Lehmann's bounds on two ¹A₁ levels of Li₂H₂⁶⁺ (R × 3R/2 rectangle, R = 1.25 bohr)

Two electrons move in the continuum around fixed nuclei: Li(1), H(1), H(2) and Li(2) go round a rectangle, whose side Li(1)–H(1) is R and whose side H(1)–H(2) is 3R/2, where R = 1.25. In atomic units Ĥ = h₁ + h₂ + 1/r₁₂, with h = −∇²/2 − 3/r_Li(1) − 1/r_H(1) − 1/r_H(2) − 3/r_Li(2). Energies omit the nuclear repulsion, 2·3/1.25 + 1/1.875 + 9/1.875 + 2·3/2.253 ≈ 12.796. The point group is C2v, with Li(1) at (0, −0.94, −0.31), H(1) at (0, −0.94, 0.94), H(2) at (0, 0.94, 0.94) and Li(2) at (0, 0.94, −0.31). In the sector ¹A₁ (totally symmetric), the levels are E₀ ≤ E₁ ≤ …, with each multiplet counted once. Enclose the lowest few together.

Energy bounds are rounded outwards (lower ones and ρ down, upper ones up), and certified gaps are rounded up. The height above E₀ and its percentage come from the printed bounds.

The states of h below −1.55 are counted by the eigenvalues above 1 of its Birman–Schwinger kernel. Expanding that in 2024 Sturmians, with a bound on the rest, shows that eigenvalue number 28 is at most 0.977, so there are only 27: 11×a₁ + 7×b₂ + 6×b₁ + 3×a₂. Gaussian orbitals |i⟩ approximate those, and 4×a₁ + 4×b₂ + 3×b₁ + a₂ more allow for correlation. Bounds on their residuals prove h ≥ Σ eᵢ|i⟩⟨i| − 1.55(1 − P), where P projects on all 39. These are the main ones used below, with their radius about the centre of charge, their mean inverse distance from each kind of centre (which shows where they sit) and their e:

orbital | √⟨r²⟩ | ⟨1/r_Li(1)⟩ | ⟨1/r_H(1)⟩ | e
1a₁ | 1.07 | 1.71 | 0.65 | −7.520
1b₂ | 1.12 | 1.82 | 0.64 | −7.251
2a₁ | 1.30 | 0.81 | 0.98 | −4.506
3a₁ | 1.34 | 0.93 | 0.61 | −3.911
2b₂ | 1.6 | 0.73 | 1.04 | −3.784
4a₁ | 2.0 | 0.68 | 0.50 | −3.266
5a₁ | 2.0 | 0.57 | 0.59 | −2.706

Without repulsion a configuration has its bare energy, the sum of its e. A state with an electron outside P is only known to lie above −7.520 − 1.55 = −9.070, a ceiling on every bound from these orbitals. Bazley's projection restores part of the repulsion: by Cauchy–Schwarz, 1/r₁₂ is at least the operator that is (Q r₁₂ Q)⁻¹ on a set Q of configurations and 0 elsewhere, so that replacement lowers every level.

Alone in Q, a configuration is lifted by 1/⟨r₁₂⟩, which is less than its true ⟨1/r₁₂⟩, while the others stay at their bare energies. The lowest few are:

sector | configuration | bare | ⟨r₁₂⟩ | bare + 1/⟨r₁₂⟩ | ⟨1/r₁₂⟩
¹A₁ | (1a₁)² | −7.520 − 7.520 = −15.040 | 1.294 | −14.27 | 1.19
¹A₁ | (1b₂)² | −7.251 − 7.251 = −14.502 | 1.340 | −13.76 | 1.25
¹A₁ | 1a₁ 2a₁ | −7.520 − 4.506 = −12.026 | 1.591 | −11.40 | 0.834
¹A₁ | 1a₁ 3a₁ | −7.520 − 3.911 = −11.431 | 1.465 | −10.75 | 0.969
¹A₁ | 1b₂ 2b₂ | −7.251 − 3.784 = −11.035 | 1.829 | −10.49 | 0.747
¹A₁ | 1a₁ 4a₁ | −7.520 − 3.266 = −10.786 | 1.983 | −10.28 | 0.680
¹A₁ | 1a₁ 5a₁ | −7.520 − 2.706 = −10.226 | 2.122 | −9.75 | 0.577

That projection supplies a ρ ≤ Eₙ. Take the lowest n Ritz functions ψ of K correlated Gaussians, with upper bounds λ and residuals r = (Ĥ − λ)ψ. If their matrix of (Ĥ − x)(Ĥ − ρ) has k negative eigenvalues, then at least k levels lie between x and ρ, so Eₙ₋ₖ > x. That is Lehmann's bound. Even with half its kinetic energy, h is certified to stay above −14. So with T the electrons' kinetic energy and any s > 0, Ĥ + c ≥ (T + s)/2 for c = 28 + s/2. Dividing the product by Ĥ + c gives a weighted bound, in which (ρ + c)μ takes the place of ‖r‖² when x is near λ, for a certified μ ≥ 2⟨r|(T + s)⁻¹|r⟩. For comparison, "one by one" estimates the gap from applying that to single functions from the top down, each taking as its ρ the better of the result for the level above and Bazley's bound on it.

¹A₁ has 15·16/2 (a₁⊗a₁) + 11·12/2 (b₂⊗b₂) + 9·10/2 (b₁⊗b₁) + 4·5/2 (a₂⊗a₂) = 241 configurations. With Q made from the lowest orbitals:

orbitals | size of Q | E₀ ≥ | E₁ ≥ | E₂ ≥
1 | 1 | −14.502 | −14.268 | −12.026
2 | 2 | −14.316 | −13.337 | −12.026
3 | 4 | −14.315 | −13.321 | −11.431
4 | 7 | −14.307 | −13.296 | −11.375
6 | 10 | −14.306 | −13.284 | −11.360
9 | 18 | −14.299 | −13.261 | −11.356
13 | 35 | −14.299 | −13.251 | −11.342
27 | 121 | −14.295 | −13.236 | −11.335
33 | 178 | −14.292 | −13.204 | −11.320
39 | 241 | −14.285 | −13.136 | −11.312

Take n = 2, ρ = −11.312, s = 5 and c = 30.5. In brackets is each Ritz value's gap to its weighted lower bound, with both rounded outwards:

K | λ₀ | λ₁ | seconds
8 | −14.236 (0.531) | −12.895 (1.529) | 0.2
16 | −14.250 (0.156) | −12.972 (0.343) | 0.5
32 | −14.259 (0.029) | −12.983 (0.074) | 1.3
64 | −14.2611 (0.0040) | −12.9860 (0.0092) | 4.3
128 | −14.26138 (0.00047) | −12.9863 (0.0015) | 15
256 | −14.261407 (0.000058) | −12.98636 (0.00017) | 61

At K = 256, the certified gaps compare with the estimates from the matrix's diagonal alone:

level | ‖r‖²/(ρ − λ) | unweighted gap | μ(ρ + c)/(ρ − λ) | weighted gap | one by one
E₀ | 0.638/2.949407 ≈ 0.22 | 0.22 | 8.80×10⁻⁶·19.188/2.949407 ≈ 5.7×10⁻⁵ | 0.000058 | 0.00012
E₁ | 0.634/1.67436 ≈ 0.38 | 0.38 | 1.36×10⁻⁵·19.188/1.67436 ≈ 0.00016 | 0.00017 | 0.00016

level | leading configurations (uncertified) | best enclosure | height above E₀
E₀ | (1a₁)² 71%, (1b₂)² 28% | [−14.261465, −14.261407] | —
E₁ | (1b₂)² 69%, (1a₁)² 27% | [−12.98653, −12.98636] | [1.274877, 1.275105] (±0.0089%)